Spectral gap of a quantum graph with nine vertices and 14 wires

The wires are AB, CD, DG, DH, EH, GI of length 1; AD, AF, BC, BE, CF, CH, EG, FH of length 2. The Hamiltonian is −d²/dx², with ψ continuous and outgoing slopes that add up to zero at each vertex, so λ₁ = 0. Bound the gap λ₂. Then enclose the next levels.

Bounds are rounded outwards (lower ones down, upper ones up). Percentages and ratios come from the printed bounds.

Cutting GI disconnects the graph, so rearrangement compares it only with an interval of the same length 22 (Nicaise): λ₂ ≥ π²/484 ≥ 0.0203.

From above, take ψ linear on each wire, with A = −4, B = −2, C = −2, D = 2, E = 4, F = −6, G = 9, H = 1, I = 11.

wire | ℓ | ∫ψ′² | ∫ψ | ∫ψ²
AB | 1 | 4 | −3 | 28/3
AD | 2 | 18 | −2 | 8
AF | 2 | 2 | −10 | 152/3
BC | 2 | 0 | −4 | 8
BE | 2 | 18 | 2 | 8
CD | 1 | 16 | 0 | 4/3
CF | 2 | 8 | −8 | 104/3
CH | 2 | 9/2 | −1 | 2
DG | 1 | 49 | 11/2 | 103/3
DH | 1 | 1 | 3/2 | 7/3
EG | 2 | 25/2 | 13 | 266/3
EH | 1 | 9 | 5/2 | 7
FH | 2 | 49/2 | −5 | 62/3
GI | 1 | 4 | 10 | 301/3
all | 22 | 341/2 | 3/2 | 1126/3

With its mean removed, λ₂ ≤ (341/2)/(1126/3 − (3/2)²/22) = 45012/99061 ≤ 0.4544.

On all such functions, ∫ψ′² − 0.45∫ψ² has the diagonal (1.25, 1.25, 1.45, 2.75, 1.25, 0.6, 1.9, 2.1, 0.85) and the off-diagonals −1.075 for ℓ = 1 and −0.65 for ℓ = 2. Of its pivots 1.25, 0.326, 0.152, −30.1, 1.91, 1.50, 1.38, 2.36, 0.0068, one is negative, so these functions' gap exceeds 0.45. The rest of a general ψ vanishes at the vertices, adds its energy without a cross term, and costs at least π²/4. By Cauchy–Schwarz, 1/λ₂ ≤ 1/0.45 + 4/π², so λ₂ ≥ 0.3805. Dividing the wires into equal elements, the same two arguments give:

length | nodes | lower | upper | width/upper | time
1 | 17 | 0.407 | 0.426 | 4.5% | 2 ms
1/2 | 39 | 0.4104 | 0.4148 | 1.1% | 2 ms
1/4 | 83 | 0.4110 | 0.4121 | 0.27% | 5 ms
1/8 | 171 | 0.41117 | 0.41144 | 0.066% | 20 ms

On a wire of length ℓ, a solution of energy k² is fixed by its end values, which allows an exact count. The number of levels below k² is Σ⌊kℓ/π⌋ plus the number of negative Gaussian pivots of the vertex matrix with diagonal Σ cot kℓ and off-diagonals −1/sin kℓ.

Here every kℓ is below π, so only the pivots count.

k | pivots, A to I | count
0.64126 | 1.93, 0.487, −0.0060, 2160, 2.89, 2.22, 2.11, 3.62, 2.2×10⁻⁵ | 1
0.64127 | 1.93, 0.487, −0.0065, 2006, 2.89, 2.22, 2.11, 3.62, −5.3×10⁻⁵ | 2

The count alone gives 0.411214 ≤ λ₂ ≤ 0.411228, and its lower bound is 20 times the first one.

The same count encloses the next levels, here beside Friedlander's lower bound (nπ/44)² and the levels ((n − 1)π/22)² of an interval, which are no bound in general.

n | Friedlander | interval | lower | upper
3 | 0.0458 | 0.0816 | 0.6321 | 0.6322
4 | 0.0815 | 0.184 | 0.7847 | 0.7848
5 | 0.127 | 0.326 | 0.8962 | 0.8963
6 | 0.183 | 0.510 | 1.164 | 1.165
7 | 0.249 | 0.734 | 1.812 | 1.814
8 | 0.326 | 0.999 | 2.113 | 2.114
9 | 0.412 | 1.31 | 2.467 | 2.468
10 | 0.509 | 1.65 | 3.023 | 3.024
11 | 0.616 | 2.04 | 3.509 | 3.511
12 | 0.734 | 2.47 | 3.684 | 3.685